A particle in a polyiamond of 29 triangles

·· ·· ▼A ▲B ▼C ▲D ▼E ▲F ·· ··
·· ·· ▲G ▼H ▲I ▼J ▲K ▼L ▲M ▼N
·· ▲O ▼P ▲Q ▼R ▲S ▼T ▲U ▼V ··
▲W ▼X ·· ▼Y ▲Z ▼a ▲b ▼c ·· ··

These equilateral triangles of side 1 are joined along their common edges. Bound the lowest eigenvalue λ₁ of the continuum −∇² with hard walls. How fast do the bounds converge?

Bounds are rounded outwards (lower ones down, upper ones up), and the tabulated levels μ are rounded down. Gaps and errors come from the printed numbers.

The area is 29√3/4, so Faber–Krahn gives λ₁ ≥ 1.446. Along the three lattice directions, chord lengths ℓ are at most (4, 4, 4) in H, I, J, K, R, S and T; (4, 4, 3) in B, C, D, G, L, P, Q, U and a; (4, 3, 3) in E, F, M, V, Y, Z, b and c. Each chord costs at least π²/ℓ², |∇ψ|² is 2/3 of the three squared derivatives' sum, and no triangle, listed or not, has a smaller Σ1/ℓ² than the first, so λ₁ ≥ (2π²/3)(1/16 + 1/16 + 1/16) ≥ 1.233.

Crouzeix–Raviart functions are linear on each triangle and match only at edge midpoints. Their lowest level μ obeys μu = 16u − 4s, where s sums u over the other edges of an edge's two triangles. By Collatz–Wielandt, the largest s/u for any positive u on the 35 inner edges bounds μ from below:

edge | u | s | s/u ≤
AB | 22 | 30 + 48 = 78 | 3.546
BC | 30 | 22 + 48 + 38 = 108 | 3.600
BH | 48 | 22 + 30 + 43 + 75 = 170 | 3.542
CD | 38 | 30 + 36 + 70 = 136 | 3.579
DE | 36 | 38 + 70 + 21 = 129 | 3.584
DJ | 70 | 38 + 36 + 90 + 89 = 253 | 3.615
EF | 21 | 36 + 38 = 74 | 3.524
FL | 38 | 21 + 72 + 44 = 137 | 3.606
GH | 43 | 48 + 32 + 75 = 155 | 3.605
GP | 32 | 43 + 25 + 47 = 115 | 3.594
HI | 75 | 48 + 43 + 90 + 90 = 271 | 3.614
IJ | 90 | 70 + 75 + 90 + 89 = 324 | 3.600
IR | 90 | 75 + 90 + 73 + 87 = 325 | 3.612
JK | 89 | 70 + 90 + 72 + 87 = 319 | 3.585
KL | 72 | 38 + 89 + 87 + 44 = 258 | 3.584
KT | 87 | 89 + 72 + 85 + 67 = 313 | 3.598
LM | 44 | 38 + 72 + 20 + 28 = 158 | 3.591
MN | 20 | 44 + 28 = 72 | 3.600
MV | 28 | 44 + 20 + 36 = 100 | 3.572
OP | 25 | 32 + 8 + 47 = 87 | 3.480
OX | 8 | 25 + 3 = 28 | 3.500
PQ | 47 | 32 + 25 + 73 + 39 = 169 | 3.596
QR | 73 | 90 + 47 + 39 + 87 = 263 | 3.603
QY | 39 | 47 + 73 + 20 = 140 | 3.590
RS | 87 | 90 + 73 + 85 + 66 = 314 | 3.610
ST | 85 | 87 + 87 + 66 + 67 = 307 | 3.612
Sa | 66 | 87 + 85 + 33 + 33 = 238 | 3.607
TU | 67 | 87 + 85 + 36 + 34 = 242 | 3.612
UV | 36 | 28 + 67 + 34 = 129 | 3.584
Uc | 34 | 67 + 36 + 19 = 122 | 3.589
WX | 3 | 8 | 2.667
YZ | 20 | 39 + 33 = 72 | 3.600
Za | 33 | 66 + 20 + 33 = 119 | 3.607
ab | 33 | 66 + 33 + 19 = 118 | 3.576
bc | 19 | 34 + 33 = 67 | 3.527

So μ ≥ 16 − 4×253/70 = 54/35, from DJ. Liu's bound 1/λ₁ ≤ 1/μ + (0.1893h)² allows for what such functions miss on triangles of side h. With h = 1 it gives λ₁ ≥ 1.462. From above, take a continuous piecewise linear ψ with these values on the lattice with h = 1/2, where dots lie on the wall:

         ·   ·   ·   ·   ·   ·   ·
           ·   3   6   7   7   5   ·
             ·   8  13  14  12   7   ·   ·   ·
           ·   8  14  18  18  14   8   2   ·
         ·   6  13  18  20  18  12   6   ·
       ·   3   8  14  18  18  14   7   ·
     ·   1   ·   7  12  14  12   7   ·
   ·   0   ·   ·   5   7   7   5   ·
 ·   ·   ·       ·   ·   ·   ·   ·

With Σψ² = 5288 and Σψψ′ = 14183 over neighbouring pairs, λ₁ ≤ 32(15864 − 14183)/(15864 + 14183) ≤ 1.791. On finer meshes, the same two methods give:

h | edges | μ | lower | upper | gap/upper | time
1/2 | 157 | 1.67407 | 1.6493 | 1.7822 | 7.5% | 9 ms
1/4 | 662 | 1.69846 | 1.69202 | 1.73319 | 2.4% | 20 ms
1/8 | 2716 | 1.707052 | 1.70542 | 1.71872 | 0.77% | 40 ms
1/16 | 11000 | 1.7101067 | 1.709697 | 1.714214 | 0.26% | 0.5 s (also bounding λ₂ to λ₅)

Given λ₂ ≥ 4.18 from the last mesh, Lehmann–Goerisch with 1869 quartic functions narrows this to 1.711915 ≤ λ₁ ≤ 1.711929.

Against λ₁ ≈ 1.711922, halving h divides the lower bound's error by 3.15, 3.06 and 2.92 in turn, and the upper bound's by 3.30, 3.13 and 2.97. The widest corner is 300°, where ψ grows as r^(3/5), so the factor should tend to 2^(6/5) = 2.30 rather than 4.